Ground-state bootstrap of two coupled Kerr oscillators

Bosonic modes a and b have, with no cut-off on the number of quanta,
  H = a†²a² − 3a†a + b†²b² − 3b†b − 0.25(a†²b + b†a²).
Bound its lowest eigenvalue E₀ on both sides.

Bounds, including derived ones, are rounded outwards (lower ones down, upper ones up). Widths, growth factors and percentages come from the printed numbers, and keep two significant digits.

H conserves a†a + 2b†b. Means are taken in a ground state, averaged over all phase rotations that fix H and complex conjugation, so they are real. The equations of motion are
  [a, H] = 2a†a² − 0.5a†b − 3a
  [b, H] = 2b†b² − 0.25a² − 3b
Stationarity, ⟨[O, H]⟩ = 0, gives
  O = b†a²: 4⟨a†b†a³⟩ − 2⟨b†²a²b⟩ + 0.25⟨a†²a²⟩ − ⟨a†b†ab⟩ − ⟨b†a²⟩ − 0.5⟨b†b⟩ = 0
No operator lowers the ground energy, so ⟨O†[H, O]⟩ ≥ 0:
  O = a: −2⟨a†²a²⟩ + 0.5⟨b†a²⟩ + 3⟨a†a⟩ ≥ 0
  O = a†: 2⟨a†²a²⟩ − 0.5⟨b†a²⟩ + ⟨a†a⟩ − 3 ≥ 0
  O = b: −2⟨b†²b²⟩ + 0.25⟨b†a²⟩ + 3⟨b†b⟩ ≥ 0
  O = b†: 2⟨b†²b²⟩ − 0.25⟨b†a²⟩ + ⟨b†b⟩ − 3 ≥ 0
  O = a†a: ⟨b†a²⟩ ≥ 0
  O = a†b: 2⟨a†²b†a²b⟩ − 2⟨a†b†²ab²⟩ + 0.25⟨a†b†a³⟩ − 0.5⟨b†²a²b⟩ + 4⟨a†b†ab⟩ − 2⟨b†²b²⟩ + 0.25⟨b†a²⟩ ≥ 0

A product of two consecutive integers is nonnegative, so it may be subtracted:
  H − 0.02436(a†a − 1)(a†a − 2) − 0.735(a†a − 2)(a†a − 3) − 0.00188(a†a − 3)(a†a − 4) − 0.368(b†b − 1)(b†b − 2) − 0.632(b†b − 2)(b†b − 3) = 0.23876a†²a² − 0.25(a†²b + b†a²) + 0.264b†b − 9.00928
This equals −9.00928 + v†Gv, where the positive pivots of G's Gaussian elimination show that it is a sum of squares:
  v = (a², b), G = [0.23876, −0.25; −0.25, 0.264], pivots ≈ 0.24, 0.0022
So E₀ ≥ −9.00928. With squares only, the optimum has ⟨(a†a + b†b − 4)(a†a + b†b − 5)⟩ = −0.25, which no whole number of quanta allows. Imposing the sign of such products, near the mean numbers that diagonalization gives for the Kerr modes and their total, closes 20% of its distance from the best upper bound found below.

By themselves, squares O†O with O above degree 2 add nothing, since their leading terms can't cancel. They count in the rows that impose both ⟨O†O⟩ ≥ 0 and ⟨O†[H, O]⟩ ≥ 0, which do not use the products. The table has the least and greatest ⟨H⟩ that the constraints allow, for all O up to a degree, from exactly checked semidefinite duals. The width between them is relative to 2.81, the best upper bound's gain over the best coherent state, whose energy is about −5.545.

constraints | free moments | lower | upper | width | seconds
squares only | 6 | −9.162 | none | — | 0.06
squares and such products | 6 | −9.001 | none | — | 0.09
both, degree 2 | 11 | −9.162 | −2.27 | 2.5 | 0.1
both, degree 3 | 19 | −8.419 | −6.33 | 0.74 | 0.3
both, degree 4 | 28 | −8.35504009 | −7.62 | 0.26 | 0.6
both, degree 5 | 38 | −8.35504009 | −8.339 | 0.0057 | 2
both, degree 6 | 51 | −8.35504009 | −8.35504008 | 3.6×10⁻⁹ | 4

A trial state with 30 oscillator states a mode gives E₀ ≤ −8.35504008. With constraints left out at degree 5, and a looser tolerance that alone can cost up to 3×10⁻⁸, each bound's distance from the opposite end of the best interval, [−8.35504009, −8.35504008], grows by the factor in brackets:

restriction | lower | upper
O above degree 2 only annihilates | −9.17 (×8.1×10⁷) | −2.27 (×380)
O above degree 2 has at most one creation operator | −8.52 (×1.6×10⁷) | −3.46 (×310)
no O above degree 2 mixes modes | −8.419 (×6.4×10⁶) | −7.43 (×58)
⟨O†[H, O]⟩ ≥ 0 only to degree 4, stationarity kept | −8.35504010 (×2.0) | −7.71 (×40)
⟨O†O⟩ only to degree 4 | −8.35504009 (×1.0) | −8.14 (×13)

With ⟨H⟩ at most the trial state's energy, the constraints bound other means, beside uncertified values.

mean of | certified at degree 5 | an optimum with squares only
a†a | [2.07788, 2.07789] | 2.38
b†b | [1.96105, 1.96107] | 2.15
a†²a² | [2.48924, 2.48925] | 3.29
a†b†ab | [3.95007, 3.95009] | 5.13

The best coherent state, rounded to a = 1.4 and b = 1.3, gives E₀ ≤ −5.526. On the Fock states |0, 3⟩, |2, 2⟩, |4, 1⟩, |6, 0⟩,
  H = [−3, −0.25√6, 0, 0; −0.25√6, −8, −0.5√6, 0; 0, −0.5√6, −3, −0.25√30; 0, 0, −0.25√30, 12],
and the vector (0.11, 1, 0.23, 0.02) gives E₀ ≤ −8.35451. The ratio ⟨a†²a²⟩/⟨a†a⟩² is in [0.5765, 0.5766], so the number distribution is narrower than Poisson's. The covariance of a†a and b†b is negative, in [−0.12482, −0.12473].